A one-dimensional cluster A₃BC with contact forces

The real line holds three bosons A of mass 1, one particle B of mass 2 and one particle C of mass 4. H = Σpᵢ²/2mᵢ + Σgᵢⱼδ(xᵢ − xⱼ) over ten pairs (ħ = 1), where g(AA) = −1, g(AB) = −1, g(AC) = −3 and g(BC) = 1. Is A₃BC stable, and where is the bottom E of its spectrum?

Decimal bounds, including those on the margin of stability, are rounded outwards (lower ones down, upper ones up). Percentages come from the printed bounds.

A pair of reduced mass μ has the cusp exp(−κ|x|), with κ = −μg: κ(AA) = 1 × 1/2 = 1/2, κ(AB) = 1 × 2/3 = 2/3, κ(AC) = 3 × 4/5 = 12/5 and κ(BC) = −1 × 4/3 = −4/3. So A₂ is bound at −½ × 1/2 × 1 = −1/4, AB is bound at −½ × 2/3 × 1 = −1/3 and AC is bound at −½ × 12/5 × 3 = −18/5.

Hall–Post: the internal kinetic energy is the sum of the pairs' relative ones with weights (mᵢ + mⱼ)/9, and each weight divides that pair's energy. Dropping the BC repulsion leaves E ≥ −3 × (1/4)/(2/9) − 3 × (1/3)/(1/3) − 3 × (18/5)/(5/9) = −5163/200 = −25.8150.

Barta: E is at least the least Hψ/ψ of any positive ψ. The product ψ of the ten cusps cancels every δ, and decays in each gap at the rate a = Σκ of the pairs spanning it. With vᵢ = −∂ᵢ ln ψ/mᵢ, the ten orderings up to reflection have
ordering | a | v | Hψ/ψ = −Σ½mv² | probability, rounded to sum to 1
AAABC | 61/15, 107/15, 46/5, 88/15 | −61/15, −46/15, −31/15, 5/3, 22/15 | −1664/75 | 0.0093
AAACB | 61/15, 107/15, 46/5, 2/3 | −61/15, −46/15, −31/15, 32/15, 1/3 | −608/25 | 0.0822
AABAC | 61/15, 107/15, 77/15, 88/15 | −61/15, −46/15, 1, −11/15, 22/15 | −4172/225 | 0.0167
AABCA | 61/15, 107/15, 77/15, 61/15 | −61/15, −46/15, 1, 4/15, 61/15 | −5036/225 | 0.0241
AACAB | 61/15, 107/15, 17/5, 2/3 | −61/15, −46/15, 14/15, 41/15, 1/3 | −464/25 | 0.2223
AACBA | 61/15, 107/15, 17/5, 61/15 | −61/15, −46/15, 14/15, −1/3, 61/15 | −1732/75 | 0.0365
ABAAC | 61/15, 17/5, 77/15, 88/15 | −61/15, 1/3, −26/15, −11/15, 22/15 | −1084/75 | 0.0351
ABACA | 61/15, 17/5, 77/15, 61/15 | −61/15, 1/3, −26/15, 4/15, 61/15 | −1372/75 | 0.0507
ACAAB | 61/15, 77/15, 17/5, 2/3 | −61/15, −4/15, 26/15, 41/15, 1/3 | −344/25 | 0.3089
BAAAC | 2/3, 17/5, 77/15, 88/15 | −1/3, −41/15, −26/15, −11/15, 22/15 | −248/25 | 0.2142
The least value, in AAACB, proves E ≥ −608/25 = −24.3200. The probabilities go as 1/Πa, and averaging with their unrounded values gives E ≤ −15.8334.

The v need not be a gradient. Squaring ∂ᵢ + mᵢvᵢ proves E ≥ −max Σ½mv² whenever the separation speeds of two neighbours, before and after their exchange, add up to at least −2g: 2 for AA, 2 for AB, 6 for AC and −2 for BC. The optimum rounds to this, with v reversed and negated in mirror images.
ordering | v | Σ½mv²
AAABC | −3.67, −2.67, −1.67, 1.87, 1.06 | 17.43745
AAACB | −3.62, −2.62, −1.62, 1.71, 0.52 | 17.4152
AABAC | −3.81, −2.81, 0.52, −1.02, 1.65 | 17.4417
AABCA | −3.64, −2.64, 1.03, 0.18, 3.51 | 17.39535
AACAB | −3.83, −2.83, 0.34, 3.01, 1.16 | 17.44575
AACBA | −3.59, −2.59, 0.82, −0.33, 3.52 | 17.447
ABAAC | −3.89, −0.55, −1.88, −0.88, 1.93 | 17.47275
ABACA | −3.82, −0.29, −1.96, 0.63, 3.82 | 17.3911
ACAAB | −3.94, −0.91, 1.92, 2.92, 1.39 | 17.4565
BAAAC | −1.5, −2.84, −1.84, −0.84, 2.13 | 17.4022
In AACAB, for instance, AA has 2 × 1 = 2, AC has 3.17 + 2.83 = 6 with ACAAB, CA has 2.67 + 3.33 = 6 with AAACB and AB has −1.85 + 3.85 = 2 with AACBA. Hence E ≥ −17.47275.

For an upper bound, let the rate in a gap depend freely on the two groups that it separates: a = 3.9 for A–A₂BC, 1.9 for B–A₃C, 7.2 for C–A₃B, 6.8 for A₂–ABC, 4.6 for AB–A₂C, 6.4 for AC–A₂B and 8.7 for BC–A₃.
ordering | probability | v | Σ½mv² | contacts Σga
AAABC | 0.0272 | −3.9, −2.9, −1.9, 0.75, 1.8 | 20.66 | −3.9 − 6.8 − 8.7 + 7.2 = −12.2
AAACB | 0.1030 | −3.9, −2.9, −1.9, 1.7, 0.95 | 20.30 | −3.9 − 6.8 − 26.1 + 1.9 = −34.9
AABAC | 0.0370 | −3.9, −2.9, 0.2, −0.8, 1.8 | 18.65 | −3.9 − 6.8 − 6.4 − 21.6 = −38.7
AABCA | 0.0682 | −3.9, −2.9, 0.2, 0.625, 3.9 | 20.24 | −3.9 − 6.8 + 6.4 − 11.7 = −16
AACAB | 0.1949 | −3.9, −2.9, 0.55, 2.7, 0.95 | 16.96 | −3.9 − 20.4 − 13.8 − 1.9 = −40
AACBA | 0.0949 | −3.9, −2.9, 0.55, 0.35, 3.9 | 20.14 | −3.9 − 20.4 + 4.6 − 3.9 = −23.6
ABAAC | 0.0546 | −3.9, −0.35, −1.8, −0.8, 1.8 | 16.15 | −3.9 − 4.6 − 6.4 − 21.6 = −36.5
ABACA | 0.1009 | −3.9, −0.35, −1.8, 0.625, 3.9 | 17.73 | −3.9 − 4.6 − 19.2 − 11.7 = −39.4
ACAAB | 0.2071 | −3.9, −0.625, 1.8, 2.7, 0.95 | 14.55 | −11.7 − 19.2 − 4.6 − 1.9 = −37.4
BAAAC | 0.1122 | −0.95, −2.7, −1.8, −0.8, 1.8 | 12.97 | −1.9 − 4.6 − 6.4 − 21.6 = −34.5
The unrounded entries give E ≤ −16.9879, and sums of 3, 8 and 24 such functions, with identical particles told apart and then symmetrized, give −17.0504, −17.1276 and −17.1563 (3.3 s).

Against E ≤ −17.1563, relative gaps are 50% for Hall–Post, 42% for Barta and 1.6% for the unrounded v, whose bound is −17.4311 (30 ms). Dropping the BC repulsion lowers that to −18.747. Uncertified, the optimum's multipliers (and the trial state) give probability 0.185 (0.199) to AACAB, 0.162 (0.193) to ACAAB and 0.125 (0.113) to AAACB, the trial state's three likeliest orderings, while ⟨δ⟩ is 1.83 (1.82) for AA, 1.43 (1.31) for AB, 2.89 (2.89) for AC and 0.95 (1.13) for BC.

The same bound on the fragments gives thresholds of at least −15.4727 for B + A₃C, at least −9.5533 for A + A₂BC, at least −9.0078 for AB + A₂C, at least −4.8223 for AC + A₂B, at least −4.1386 for A₂ + ABC, at least −2.9163 for C + A₃B and −1 for BC + A₃. So A₃BC is stable, by at least 1.6836, or about 9.8% of |E|.